Euler–Rayleigh sums for a finite-range well in five dimensions

(a) A particle in five dimensions has H = p² − λv, with ħ = 1, v = 1/r for r < 1 and v = 0 beyond. Enclose the coupling λ₁ above which it has a negative level with angular momentum ℓ = 2. Also bound the next such coupling λ₂ with the same symmetry.
(b) As in (a), with ℓ = 3.

Bounds are rounded outwards (lower ones down, upper ones up). Gaps and percentages come from the rounded numbers as printed.

(a) Writing ψ = r²Yf(r), with Y a spherical harmonic, makes f a radial function in 9 dimensions, with ∇²f = f″ + 8f′/r and weight r⁸. At zero energy f ∝ 1/r⁷ outside, so f′(1) = −7f(1). The regular solution of −∇²f = λvf is Σ(−λ)ᵏfₖ, with f₀ = 1, and each rⁿ in vfₖ puts rⁿ⁺²/((n + 2)(n + 9)) into fₖ₊₁. With cₖ = fₖ(1) + fₖ′(1)/7, Σ(−λ)ᵏcₖ is entire of order ½ and equals Π(1 − λ/λⱼ). Newton's identities give sₖ = Σλⱼ⁻ᵏ, and sₖ^(−1/k) < λ₁ < sₖ₋₁/sₖ.

Order 1:
  f₁ = r/8
  c₁ = 1/7
  s₁ = c₁ = 1/7
so λ₁ ≥ 7.

Order 2:
  f₂ = r²/144
  c₂ = 1/112
  s₂ = c₁s₁ − 2c₂ = 1/49 − 1/56 = 1/392
so λ₁ ≥ 19.7 and λ₁ ≤ 56.

Order 3:
  f₃ = r³/4320
  c₃ = 1/3024
  s₃ = c₁s₂ − c₂s₁ + 3c₃ = 1/2744 − 1/784 + 1/1008 = 1/12348
so λ₁ ≥ 23.1 and λ₁ ≤ 31.5.

Order 4:
  f₄ = r⁴/190080
  c₄ = 1/120960
  s₄ = c₁s₃ − c₂s₂ + c₃s₁ − 4c₄ = 1/86436 − 1/43904 + 1/21168 − 1/30240 = 41/13829760
so λ₁ ≥ 24.09 and λ₁ ≤ 27.32.

Order 5:
  f₅ = r⁵/11404800
  c₅ = 1/6652800
  s₅ = c₁s₄ − c₂s₃ + c₃s₂ − c₄s₁ + 5c₅ = 41/96808320 − 1/1382976 + 1/1185408 − 1/846720 + 1/1330560 = 61/532445760
so λ₁ ≥ 24.44 and λ₁ ≤ 25.88.

So 24.44 ≤ λ₁ ≤ 25.88, a gap of 5.8% of λ₁ itself. Numerically (uncertified) λ₁ ≈ 24.682. On the same scale the lower bounds 7.00, 19.70, 23.10, 24.09 and 24.44 miss it by 72%, 20%, 6.4%, 2.4% and 0.98%, and the upper bounds 56.00, 31.50, 27.32 and 25.88 by 127%, 28%, 11% and 4.9%.

Removing the first term from s₃, which works best, gives λ₂ ≥ (1/12348 − 1/25.88³)^(−1/3) ≥ 35, against about 46.2 (uncertified).

(b) Writing ψ = r³Yf(r), with Y a spherical harmonic, makes f a radial function in 11 dimensions, with ∇²f = f″ + 10f′/r and weight r¹⁰. At zero energy f ∝ 1/r⁹ outside, so f′(1) = −9f(1). The regular solution of −∇²f = λvf is Σ(−λ)ᵏfₖ, with f₀ = 1, and each rⁿ in vfₖ puts rⁿ⁺²/((n + 2)(n + 11)) into fₖ₊₁. With cₖ = fₖ(1) + fₖ′(1)/9, Σ(−λ)ᵏcₖ is entire of order ½ and equals Π(1 − λ/λⱼ).

Order 1:
  f₁ = r/10
  c₁ = 1/9
  s₁ = c₁ = 1/9
so λ₁ ≥ 9.

Order 2:
  f₂ = r²/220
  c₂ = 1/180
  s₂ = c₁s₁ − 2c₂ = 1/81 − 1/90 = 1/810
so λ₁ ≥ 28.4 and λ₁ ≤ 90.

Order 3:
  f₃ = r³/7920
  c₃ = 1/5940
  s₃ = c₁s₂ − c₂s₁ + 3c₃ = 1/7290 − 1/1620 + 1/1980 = 1/40095
so λ₁ ≥ 34.2 and λ₁ ≤ 49.5.

Order 4:
  f₄ = r⁴/411840
  c₄ = 1/285120
  s₄ = c₁s₃ − c₂s₂ + c₃s₁ − 4c₄ = 1/360855 − 1/145800 + 1/53460 − 1/71280 = 17/28868400
so λ₁ ≥ 36 and λ₁ ≤ 42.4.

Order 5:
  f₅ = r⁵/28828800
  c₅ = 1/18532800
  s₅ = c₁s₄ − c₂s₃ + c₃s₂ − c₄s₁ + 5c₅ = 17/259815600 − 1/7217100 + 1/4811400 − 1/2566080 + 1/3706560 = 1/67552056
so λ₁ ≥ 36.8 and λ₁ ≤ 39.78.

So 36.80 ≤ λ₁ ≤ 39.78, a gap of 8.0% of λ₁ itself. Numerically (uncertified) λ₁ ≈ 37.363. On the same scale the lower bounds 9.00, 28.40, 34.20, 36.00 and 36.80 miss it by 76%, 24%, 8.5%, 3.6% and 1.5%, and the upper bounds 90.00, 49.50, 42.40 and 39.78 by 141%, 32%, 13% and 6.5%.

Removing the first term from s₃, which works best, gives λ₂ ≥ (1/40095 − 1/39.78³)^(−1/3) ≥ 47.9, against about 64.3 (uncertified).